The two lowest ³S levels of Li⁺, with all forces screened at κ = 0.2

Two electrons move in continuous space around a fixed nucleus of charge 3. In atomic units,
H = p₁²/2 + p₂²/2 − 3exp(−0.2r₁)/r₁ − 3exp(−0.2r₂)/r₂ + exp(−0.2r₁₂)/r₁₂.
The ³S sector has L = 0, even parity and antisymmetry in the positions of 1 and 2. Its continuum starts at E∞, the screened 1s energy of Li²⁺. Enclose its lowest levels E₁ ≤ E₂, relative to the binding energies Bₖ = E∞ − Eₖ, taking the bound on E₃ from a homotopy.

Bounds and the final ranges are rounded outwards (lower ends down, upper ends up), but Ritz values along the path to the nearest. Gaps, shortfalls and margins come from the printed numbers, unless stated otherwise.

The start. Dropping exp(−0.2r₁₂)/r₁₂ leaves H(0), two electrons in −3exp(−0.2r)/r. Counting nodes in interval arithmetic gives −3.928775371 ≤ E∞ ≤ −3.928775370. Every other orbital lies above −0.64, and twice that exceeds E∞, so below E∞ one electron stays in 1s. Screening raises a level by between 0 and 0.6:
orbital | Coulomb | screened ≥ | Coulomb + 0.6
2s | −1.125000 | −0.630214 | −0.525000
3s | −0.500000 | −0.109422 | 0.100000
4s | −0.281250 | −0.004434 | 0.318750
There is no 5s level below −0.0009.
Adding E∞, the lowest ³S levels of H(0) are at least −4.55899 (1s2s), −4.03820 (1s3s), −3.93321 (1s4s) and −3.92968 (all the rest).

The homotopy. H(t) = H(0) + t exp(−0.2r₁₂)/r₁₂ increases with t, so a lower bound on a level holds for all later t. Each step picks a t at which level j is still under the known bound ρ on level j + 1, and bounds level j by Temple's inequality, Eⱼ ≥ ⟨H⟩ − σ²/(ρ − ⟨H⟩), for a function of 75 terms with variance σ². It starts from H(0)'s level 4, and rounds each bound down:
t | known | ⟨H(t)⟩ | σ² | new
0.235 | E₄ ≥ −3.92968 | −3.930325 | 4.14e-7 | E₃ ≥ −3.93097
So the index falls from 4 to 3.

The lowest Ritz values along the path, in the homotopy's space of 75 terms, with – for those above E∞:
t | E₁ | E₂ | E₃
0 | −4.55897 | −4.03819 | −3.93321
0.25 | −4.46607 | −4.01186 | −3.93019
0.5 | −4.37903 | −3.98910 | −3.92886
0.75 | −4.29804 | −3.96994 | –
1 | −4.22335 | −3.95442 | –

Temple and Lehmann. Take the bound on E₃ as ρ = −3.93097. No level lies between E₂ and ρ, so (H − E₂)(H + 3.93097) ≥ 0. Any ψ with ⟨H⟩ < −3.93097 and variance σ² then gives E₂ ≥ ⟨H⟩ − σ²/(−3.93097 − ⟨H⟩). Temple's bound uses the second Rayleigh–Ritz function, and Lehmann's the function that maximizes the right-hand side, among
ψ = P(Ω) exp(−3r₁ − 0.67r₂) + P(Ω − 2) exp(−4.5r₁ − 4.5r₂) − (1 ↔ 2),
where each P(n) is any polynomial of degree n in r₁, r₂, r₁₂ (absent for n < 0). The table gives the Ritz upper bound, that function's variance, the two lower bounds, and the gap from Lehmann to Ritz.
Ω | terms | Ritz | σ² | Temple | Lehmann | gap/B₂ | seconds
1 | 4 | −3.699 | 2.37 | – | – | – | 0.05
2 | 10 | −3.9485 | 0.00143 | −4.031 | −4.012 | 2.5 | 0.07
3 | 21 | −3.9520 | 0.01068 | −4.46 | −3.984 | 1.2 | 0.2
4 | 38 | −3.9540 | 0.00128 | −4.010 | −3.9557 | 0.066 | 0.4
5 | 63 | −3.95432 | 7.04e-4 | −3.985 | −3.95481 | 0.019 | 1
6 | 97 | −3.954400 | 1.497e-4 | −3.9608 | −3.954485 | 0.0033 | 2
7 | 142 | −3.954414 | 4.30e-5 | −3.9563 | −3.954431 | 6.6e-4 | 5
8 | 199 | −3.9544179 | 9.426e-6 | −3.95482 | −3.9544209 | 1.2e-4 | 10
Up to Ω = 1 the Ritz value exceeds −3.93097, so no lower bound is given. Interval arithmetic certifies −3.9544209 ≤ E₂ ≤ −3.9544179, and the upper bound gives the scale B₂ ≈ 0.02564.

A certificate of 9 terms:
ψ = (1 − 2.3r₂ − 0.084r₁₂ + 0.87r₂² + 0.011r₁₂² − 0.11r₂³ − 0.014r₁²r₂ + 0.011r₂⁴ + 0.0046r₁²r₂²) exp(−3r₁ − 0.67r₂) − (1 ↔ 2)
has ⟨H⟩ ≈ −3.9538 and σ² ≈ 4.00e-4. Subtracting 4.00e-4/0.02283 gives E₂ ≥ −3.972, which is 0.69 B₂ short of the upper bound. Refitting without each term in turn, with unrounded coefficients, multiplies the shortfall by 7.2, 8.1, 2.8, 5.5, 1.9, 2.5, 1.2, 3.3, 1.3.

Uncertified moments of three trial functions for E₂, where a cusp is the mean logarithmic slope of ψ at contact:
function | Ritz, Ω = 2 | Lehmann, Ω = 2 | Ritz, Ω = 8
⟨r₁⟩ = ⟨r₂⟩ | 3.521 | 3.515 | 4.325
⟨r₁₂⟩ | 6.567 | 6.555 | 8.169
⟨1/r₁₂⟩ | 0.1930 | 0.1930 | 0.1576
cusp in r₁ (Kato's value: −3) | −3.002 | −2.998 | −3.000

Level 1. The lower bound on E₂, rounded down, now serves as ρ = −3.955, with
ψ = P(Ω) exp(−3r₁ − 1.3r₂) + P(Ω − 2) exp(−4.5r₁ − 4.5r₂) − (1 ↔ 2).
Ω | terms | Ritz | σ² | Temple | Lehmann | gap/B₁ | seconds
0 | 1 | −3.73 | 5.32 | – | – | – | 0.03
1 | 4 | −4.211 | 0.0661 | −4.47 | −4.266 | 0.19 | 0.04
2 | 10 | −4.2224 | 0.00782 | −4.252 | −4.2262 | 0.013 | 0.08
3 | 21 | −4.22330 | 9.394e-4 | −4.2269 | −4.22352 | 7.5e-4 | 0.2
4 | 38 | −4.223354 | 2.87e-5 | −4.22347 | −4.223382 | 9.5e-5 | 0.5
6 | 97 | −4.22335665 | 5.19e-7 | −4.2233586 | −4.22335753 | 3.0e-6 | 3
Up to Ω = 0 the Ritz value exceeds −3.955, so no lower bound is given. At Ω = 2, by the unrounded values, Lehmann gives up about 0.0016 in ⟨H⟩ to cut σ² from 0.00782 to 0.00140. So −4.22335753 ≤ E₁ ≤ −4.22335665, and the upper bound gives the scale B₁ ≈ 0.2946.

A certificate of 8 terms:
ψ = (1 + 1.7r₁ + 0.19r₁₂ + 1.8r₂² − 1.3r₁r₂ − 0.077r₂³ + 0.34r₁r₂r₁₂ − 0.03r₁r₂r₁₂²) exp(−3r₁ − 1.3r₂) − (1 ↔ 2)
has ⟨H⟩ ≈ −4.22161 and σ² ≈ 0.00131. Subtracting 0.00131/0.26661 gives E₁ ≥ −4.2266, which is 0.011 B₁ short of the upper bound. Refitted without each term in turn, the shortfall grows by factors of 9.7, 9.0, 4.3, 17, 7.6, 1.2, 4.0, 1.9.

Where the slack in E₁ is. By quadrature, each range of the larger distance holds these shares of the Ritz function's probability and variance:
max(r₁, r₂) | probability at Ω = 4 | σ² at Ω = 2 | σ² at Ω = 4
below 0.2 | < 0.1% | 5.5% | 28.7%
0.2 to 0.7 | 0.2% | 45.6% | 39.6%
0.7 to 3 | 67.9% | 38.4% | 19.0%
3 to 7 | 31.7% | 10.3% | 9.3%
above 7 | 0.2% | 0.2% | 3.4%

What the starting level buys:
start at t = 0 | steps in t | E₃ ≥ | margin over E₂'s upper bound, in B₂
E₃ ≥ −3.93321 | none | −3.93321 | 0.83
E₄ ≥ −3.92968 | 0.235 | −3.93097 | 0.91

What follows. One unit of energy is about 27.211 eV, and the approximate values come from the lower ends. The last 2 columns show how far each lower bound falls short of the best upper one, divided by that level's scale.
k | Bₖ | ≈ Bₖ in eV | H(0) | Lehmann
1 | 0.29458127 to 0.29458216 | 8.02 | 1.1 | 3.0e-6
2 | 0.0256425 to 0.0256456 | 0.698 | 3.3 | 1.2e-4
Any third ³S level is bound by at most 0.0022.